Bazley's projection for a perturbed Coulomb problem in three dimensions

(a) A particle in three dimensions has H = −∇² + V with V = V₀ + P, V₀ = −4/r and P = 3r/(2(r + 4)) (ħ²/2m = 1). E₀ is its lowest energy. Bound E₀ from below using only matrix elements of 1/P.
(b) As in (a), with P = 3r/(r + 4).

Bounds are rounded outwards (lower ones down, upper ones up). Gaps and percentages come from the rounded numbers as printed.

(a) The ground state has no node, so work among radial states. Here ∇²ψ = ψ″ + 2ψ′/r, with weight r².

With V₀ alone the levels are eₙ = −4/(n + 1)², so E₀ ≥ −4. As P > 0, Cauchy–Schwarz gives P ≥ Σ|φᵢ⟩(M⁻¹)ᵢⱼ⟨φⱼ| over the first few eigenfunctions, with Mᵢⱼ = (φᵢ, φⱼ/P). This leaves all other levels unmoved. Here 1/P = 2/3 + 8/(3r). In units of ‖φ₀‖², the weighted integral of rⁿe^(−kr) is 32(n + 2)!/k^(n + 3).

Start with φ₀ = e^(−2r):
  M₀₀ = ∫(8/(3r) + 2/3)e^(−4r) = 16/3 + 2/3 = 6
The lowest level moves to −4 + 1/6 = −23/6, which is under e₁ = −1 and so bounds E₀.

Add φ₁ = (1 − r)e^(−r), of energy −1 and squared norm 8:
  M₀₁ = ∫(8/(3r) − 2 − 2r/3)e^(−3r) = 256/27 − 128/27 − 128/81 = 256/81
  M₁₁ = ∫(8/(3r) − 14/3 + 4r/3 + 2r²/3)e^(−2r) = 64/3 − 112/3 + 16 + 16 = 16
On this span the operator is diag(e) + M⁻¹diag(‖φ‖²) = [[−134519/35270, −5184/17635], [−648/17635, −15587/35270]]. Its characteristic equation 70540E² + 300212E + 118135 = 0 has no root below −3.818, which is under e₂ = −4/9 and so bounds E₀.

Upper bound. Take ψ = (4 + r)φ with φ = e^(−7r/3), where the prefactor cancels the denominator of P. Averaging over the normalized φ², ⟨rⁿ⁺¹⟩/⟨rⁿ⟩ = 3(n + 3)/14, so ⟨1/r⟩ = 7/3, ⟨r⟩ = 9/14 and ⟨r²⟩ = 27/49. Then
  norm = ⟨r² + 8r + 16⟩ = 27/49 + 36/7 + 16 = 1063/49
  kinetic = ⟨49r²/9 + 350r/9 + 625/9⟩ = 3 + 25 + 625/9 = 877/9
  potential = ⟨3r²/2 + 2r − 32 − 64/r⟩ = 81/98 + 9/7 − 32 − 448/3 = −52691/294
and E₀ ≤ (877/9 − 52691/294)/(1063/49) < −3.769.

So −3.818 ≤ E₀ ≤ −3.769, a gap of 22% of the shift that P causes (0.225). Numerically (uncertified) E₀ ≈ −3.7754. On the same scale the lower bounds −4.000, −3.834 and −3.818 miss it by 100%, 26% and 19%, and the upper by 2.8%.

(b) With V₀ alone the levels are eₙ = −4/(n + 1)², so E₀ ≥ −4. Here 1/P = 1/3 + 4/(3r).

Start with φ₀ = e^(−2r):
  M₀₀ = ∫(4/(3r) + 1/3)e^(−4r) = 8/3 + 1/3 = 3
The lowest level moves to −4 + 1/3 = −11/3, which is under e₁ = −1 and so bounds E₀.

Add φ₁ = (1 − r)e^(−r), of energy −1 and squared norm 8:
  M₀₁ = ∫(4/(3r) − 1 − r/3)e^(−3r) = 128/27 − 64/27 − 64/81 = 128/81
  M₁₁ = ∫(4/(3r) − 7/3 + 2r/3 + r²/3)e^(−2r) = 32/3 − 56/3 + 8 + 8 = 8
On this span the operator is diag(e) + M⁻¹diag(‖φ‖²) = [[−63979/17635, −10368/17635], [−1296/17635, 2048/17635]]. Its characteristic equation 17635E² + 61931E − 8192 = 0 has no root below −3.64, which is under e₂ = −4/9 and so bounds E₀.

Upper bound. Take ψ = (4 + 2r + r²/4)φ with φ = e^(−5r/2), where the prefactor cancels the denominator of P. Averaging over the normalized φ², ⟨rⁿ⁺¹⟩/⟨rⁿ⟩ = (n + 3)/5, so ⟨1/r⟩ = 5/2, ⟨r⟩ = 3/5, ⟨r²⟩ = 12/25, ⟨r³⟩ = 12/25 and ⟨r⁴⟩ = 72/125. Then
  norm = ⟨r⁴/16 + r³ + 6r² + 16r + 16⟩ = 9/250 + 12/25 + 72/25 + 48/5 + 16 = 7249/250
  kinetic = ⟨25r⁴/64 + 45r³/8 + 121r²/4 + 72r + 64⟩ = 9/40 + 27/10 + 363/25 + 216/5 + 64 = 24929/200
  potential = ⟨3r⁴/16 + 2r³ + 5r² − 12r − 64 − 64/r⟩ = 27/250 + 24/25 + 12/5 − 36/5 − 64 − 160 = −56933/250
and E₀ ≤ (24929/200 − 56933/250)/(7249/250) < −3.5552.

So −3.6400 ≤ E₀ ≤ −3.5552, a gap of 19% of the shift that P causes (0.445). Numerically (uncertified) E₀ ≈ −3.55541. On the same scale the lower bounds −4.0000, −3.6667 and −3.6400 miss it by 100%, 25% and 19%, and the upper by 0.047%.